Casimir inequalities for a spin-(½, ½, 1, 2) Heisenberg strip with four sites, one triangle and one pendant spin per cell

Each cell n ∈ ℤ has spins aₙ, bₙ, cₙ and dₙ of lengths ½, ½, 1 and 2 (ħ = 1), and

H = Σₙ [aₙ·bₙ + bₙ·cₙ + aₙ·cₙ + bₙ·dₙ + cₙ·aₙ₊₁].

Bound the ground-state energy per cell, e, in exact rationals by adding angular momenta.

Bounds and percentage ranges are rounded outwards (lower ends down, upper ends up), but a fraction's decimal after ≈ is rounded to the nearest. The gap and percentages come from the printed bounds.

Averaged over n, let x = ⟨aₙ·bₙ⟩, y = ⟨bₙ·cₙ⟩, z = ⟨aₙ·cₙ⟩, u = ⟨bₙ·dₙ⟩ and v = ⟨cₙ·aₙ₊₁⟩, so that e = x + y + z + u + v. A block here is two groups of spins, with one coupling inside each and one between them. The pairs in a group of total length A add up to [A(A + 1) − Σs(s + 1)]/2, and groups of lengths A ≥ B have a scalar product in [−B(A + 1), AB]. A block's lowest level is a linear inequality on the means, and a linear program combines these.

Single bonds give x ≥ −3/4, y ≥ −1, z ≥ −1, u ≥ −3/2 and v ≥ −1, so e ≥ −3/4 − 1 − 1 − 3/2 − 1 = −21/4 = −5.25.

Blocks of three spins:
- With a₁ + b₁ of length 0 or 1, c₁·(a₁ + b₁) + 2 a₁·b₁ is at least 0 − 3/2 = −3/2 or −2 + 1/2 = −3/2, so 2x + y + z ≥ −3/2 (the last optimum had −7/2).
- b₁·(c₁ + d₁) ≥ −½×(3 + 1), so y + u ≥ −2 (was −5/2).
- a₂·(c₁ + c₂) ≥ −½×(2 + 1), so z + v ≥ −3/2 (was −2).
Then e = (1/2)(2x + y + z) + (1/2)(y + u) + (1/2)(z + v) + (1/2)u + (1/2)v ≥ −3/4 − 1 − 3/4 − 3/4 − 1/2 = −15/4 = −3.75. An optimal point is x = −1/4, y = −1/2, z = −1/2, u = −3/2, v = −1. Such blocks of four, five or six gain nothing in x, y, z, u and v alone.

Bring in the uncoupled p = ⟨cₙ·bₙ₊₁⟩ and q = ⟨cₙ·cₙ₊₁⟩, which must cancel in the end:
- With c₁ + b₂ + c₂ of length ½, 3/2 or 5/2, 5 a₂·(c₁ + b₂ + c₂) + c₁·b₂ + c₁·c₂ + b₂·c₂ is at least −15/4 − 2 = −23/4, −25/4 − 1/2 = −27/4 or −35/4 + 2 = −27/4, so 5x + y + 5z + 5v + p + q ≥ −27/4.
- With b₂ + c₂ of length ½ or 3/2, −3 c₁·(b₂ + c₂) + 2 b₂·c₂ is at least −3/2 − 2 = −7/2 or −9/2 + 1 = −7/2, so 2y − 3p − 3q ≥ −7/2.
Then e = (1/5)(5x + y + 5z + 5v + p + q) + (2/3)(y + u) + (1/15)(2y − 3p − 3q) + (1/3)u ≥ −27/20 − 4/3 − 7/30 − 1/2 = −41/12 ≈ −3.4167. An optimal point is x = −1/12, y = −1/2, z = −5/6, u = −3/2, v = −1/2, p = 1/2, q = 1/3.

All two-group blocks of up to six among seven consecutive spins (ordered a₁, b₁, c₁, d₁, a₂, …), with 24 unknowns, give e ≥ −3.3832 from 14 inequalities, a separate certificate that is not printed. The uncoupled p and q were picked with hindsight, by trying subsets of the means in this program's certificate.

From above, take products of blocks in which two groups at full length are coupled to their least total spin. The projection theorem gives the moments, and a bond between blocks has their product. Periods of 1 and 2 cells were searched.
- Single spins, repeated every cell: point a₁, b₁ up and c₁, d₁ down. Then x = 1/4, y = −1/2, z = −1/2, u = −1 and v = −1/2, so e ≤ −9/4 = −2.25.
- Pairs, repeated every cell: couple c₁ with a₁ to total spin ½, pointing up, so that ⟨a₁·c₁⟩ = −1, ⟨cᶻ₁⟩ = 2/3 and ⟨aᶻ₁⟩ = −1/6; couple d₁ with b₁ to total spin 3/2, pointing up, so that ⟨b₁·d₁⟩ = −3/2, ⟨dᶻ₁⟩ = 9/5 and ⟨bᶻ₁⟩ = −3/10. Then x = 1/20, y = −1/5, z = −1, u = −3/2 and v = −1/9, so e ≤ −497/180 ≈ −2.7611.
- Up to five spins, repeated every two cells: couple c₁ + c₂ (spin 2) with a₁ + a₂ (spin 1) to total spin 1, pointing up, so that, for example, ⟨a₁·c₁⟩ = −3/4, ⟨cᶻ₁⟩ = 3/4 and ⟨aᶻ₁⟩ = −1/4; couple d₁ with b₁ to total spin 3/2, pointing up, so that ⟨b₁·d₁⟩ = −3/2, ⟨dᶻ₁⟩ = 9/5 and ⟨bᶻ₁⟩ = −3/10; likewise d₂ with b₂, pointing up. Then x = 3/40, y = −9/40, z = −3/4, u = −3/2 and v = (−3/4 − 3/16)/2 = −15/32, so e ≤ −459/160 ≈ −2.8688.

Numerically, weighted clusters of 9 spins certify e ≥ −3.250 (0.4 s for the best cluster tried), and a matrix-product state of bond dimension 32 certifies e ≤ −3.220 (0.7 s). The gap between the rational bounds −3.3832 (from all two-group blocks) and −459/160 is 0.514, about 16% of |e| ≈ 3.220. By the numerical bounds, the rational lower bound's own error is 25 to 32% of that gap.

The matrix-product state has x = 0.113, y = −0.499, z = −0.665, u = −1.411, v = −0.758, p = −0.242 and q = 0.805 (uncertified). Its excess over −41/12 is the sum of each inequality's slack times its multiplier:

inequality | slack | multiplier | product
5x + y + 5z + 5v + p + q ≥ −27/4 | 0.264 | 1/5 | 0.053
y + u ≥ −2 | 0.090 | 2/3 | 0.060
2y − 3p − 3q ≥ −7/2 | 0.813 | 1/15 | 0.054
u ≥ −3/2 | 0.089 | 1/3 | 0.030

These products, from the rounded means, add up to 0.197.

With coupling J on the v bonds, e = x + y + z + u + Jv. Keep to coupled pairs. Other blocks then matter too:
- With b₁ + c₁ of length ½ or 3/2, 3 a₁·(b₁ + c₁) + b₁·c₁ is at least −9/4 − 1 = −13/4 or −15/4 + 1/2 = −13/4, so 3x + y + 3z ≥ −13/4.

J | optimal x, y, z, u, v | e ≥
0 to 1/2 | −1/12, −1/2, −5/6, −3/2, −2/3 | −35/12 − (2/3)J
1/2 to 4 | −1/4, −1/2, −1/2, −3/2, −1 | −11/4 − J